A one-dimensional mixture of two Bose gases and two Fermi gases with contact repulsion

Spinless particles fill an infinite line, with ħ = 1, total density 1 and pair potentials λc δ(x − x′). We bound the ground-state energy per particle, E, at λ = 0.05, 0.2, 1 and 5.

Species | Density | Mass | c with A | c with B | c with C | c with D
A (boson) | 0.2 | 1 | 6 | 4 | 0 | 0
B (boson) | 0.3 | 2 | 4 | 4 | 4 | 0
C (fermion) | 0.4 | 1 | 0 | 4 | – | 1
D (fermion) | 0.1 | 0.5 | 0 | 0 | 1 | –

Bounds on E and e(γ) are rounded outwards (lower ones down, upper ones up). Gaps come from the printed numbers.

A Lieb–Liniger gas of density n, inverse mass μ and coupling g has the energy density μn³e(γ)/2, with γ = g/(μn). Here e rises from γ at weak coupling to π²/3, and is enclosed from its integral equation, at the unrounded γ. The lowest state of any symmetry is bosonic, so this is a lower bound for any set of species that share μ and g. Split H into such pieces, where the μ's of those that hold a species add to at most its 1/mass, and the g's of those that hold a pair to at most its λc. The pieces' energies add to a lower bound. Like fermions never meet, so their coupling counts as ∞.

λ | Piece | n | μ | g | γ | e(γ) ≥ | Energy
0.05 | AB | 0.5 | 0.497 | 0.193 | 0.777 | 0.52464 | 0.01630
0.05 | BC | 0.7 | 0.00294 | 0.007 | 3.40 | 1.4522 | 0.00073
0.05 | CD | 0.5 | 0.0089 | 0.05 | 11.2 | 2.3911 | 0.00133
0.05 | A | 0.2 | 0.503 | 0.107 | 1.06 | 0.66989 | 0.00135
0.05 | C | 0.4 | 0.98816 | ∞ | ∞ | 3.2898 | 0.10403
0.05 | D | 0.1 | 1.9911 | ∞ | ∞ | 3.2898 | 0.00328
So E ≥ 0.1270. Unused coupling: AB 0.007, BC 0.193.
0.2 | AB | 0.5 | 0.19 | 0.099 | 1.04 | 0.6595 | 0.0078
0.2 | BC | 0.7 | 0.306 | 0.701 | 3.27 | 1.421 | 0.0746
0.2 | CD | 0.5 | 0.036 | 0.2 | 11.1 | 2.383 | 0.0054
0.2 | A | 0.2 | 0.81 | 1.101 | 6.80 | 2.018 | 0.0065
0.2 | C | 0.4 | 0.658 | ∞ | ∞ | 3.289 | 0.0693
0.2 | D | 0.1 | 1.964 | ∞ | ∞ | 3.289 | 0.0032
So E ≥ 0.166. Unused coupling: AB 0.701, BC 0.099.
1 | BC | 0.7 | 0.5 | 4 | 11.4 | 2.402 | 0.2060
1 | CD | 0.5 | 0.18 | 1 | 11.1 | 2.383 | 0.0268
1 | A | 0.2 | 1 | 6 | 30.0 | 2.893 | 0.0116
1 | C | 0.4 | 0.32 | ∞ | ∞ | 3.289 | 0.0337
1 | D | 0.1 | 1.82 | ∞ | ∞ | 3.289 | 0.0030
So E ≥ 0.281. Unused coupling: AB 4.
5 | BC | 0.7 | 0.5 | 20 | 57.1 | 3.071 | 0.2633
5 | CD | 0.5 | 0.5 | 5 | 20.0 | 2.724 | 0.0851
5 | A | 0.2 | 1 | 30 | 150 | 3.203 | 0.0128
5 | D | 0.1 | 1.5 | ∞ | ∞ | 3.289 | 0.0025
So E ≥ 0.363. Unused coupling: AB 20.

From above, a group of species shares one Lieb–Liniger wavefunction, with μ averaged over its particles and g over its pairs. Groups that overlap are independent, and add the mean field λc n n′ for each two of their species. Separate domains divide the line; n is then the density inside one, and its energy is weighted by its share.

λ | Group | Domain (share) | n | μ | g | γ | e(γ) ≤ | Energy
0.05 | AB | 1 (1) | 0.5 | 0.7 | 0.216 | 0.617 | 0.4358 | 0.01907
0.05 | C | 1 (1) | 0.4 | 1 | ∞ | ∞ | 3.290 | 0.10528
0.05 | D | 1 (1) | 0.1 | 2 | ∞ | ∞ | 3.290 | 0.00329
Mean field adds 0.02600, so E ≤ 0.1537.
0.2 | AB | 1 (1) | 0.5 | 0.7 | 0.864 | 2.47 | 1.203 | 0.0526
0.2 | C | 1 (1) | 0.4 | 1 | ∞ | ∞ | 3.290 | 0.1053
0.2 | D | 1 (1) | 0.1 | 2 | ∞ | ∞ | 3.290 | 0.0033
Mean field adds 0.1040, so E ≤ 0.266.
1 | A | 1 (0.66) | 10/33 | 1 | 6 | 19.8 | 2.7194 | 0.0250
1 | C | 1 (0.66) | 20/33 | 1 | ∞ | ∞ | 3.2899 | 0.2417
1 | B | 2 (0.34) | 15/17 | 0.5 | 4 | 9.07 | 2.2402 | 0.1308
1 | D | 2 (0.34) | 5/17 | 2 | ∞ | ∞ | 3.2899 | 0.0285
So E ≤ 0.426.
5 | A | 1 (0.63) | 20/63 | 1 | 30 | 94.5 | 3.156 | 0.0318
5 | C | 1 (0.63) | 40/63 | 1 | ∞ | ∞ | 3.290 | 0.2653
5 | B | 2 (0.37) | 30/37 | 0.5 | 20 | 49.3 | 3.040 | 0.1499
5 | D | 2 (0.37) | 10/37 | 2 | ∞ | ∞ | 3.290 | 0.0240
So E ≤ 0.471.

Method | λ = 0.05 | λ = 0.2 | λ = 1 | λ = 5
E ≥, pieces of one species (0.03 s per λ) | 0.1173 | 0.128 | 0.139 | 0.142
E ≥, pieces of up to two species (0.08 s) | 0.1270 | 0.166 | 0.281 | 0.363
E ≥, pieces of up to three species (0.07 s) | 0.1270 | 0.166 | 0.281 | 0.363
E ≥, pieces of up to four species (0.07 s) | 0.1270 | 0.166 | 0.281 | 0.363
E ≤, all independent | 0.1554 | 0.281 | 0.900 | 3.943
E ≤, one group | 1.5627 | 1.563 | 1.563 | 1.563
E ≤, all apart | 0.4976 | 0.748 | 1.155 | 1.396
E ≤, best grouping | 0.1537 | 0.266 | 0.426 | 0.471
best gap/upper bound | 17% | 38% | 34% | 23%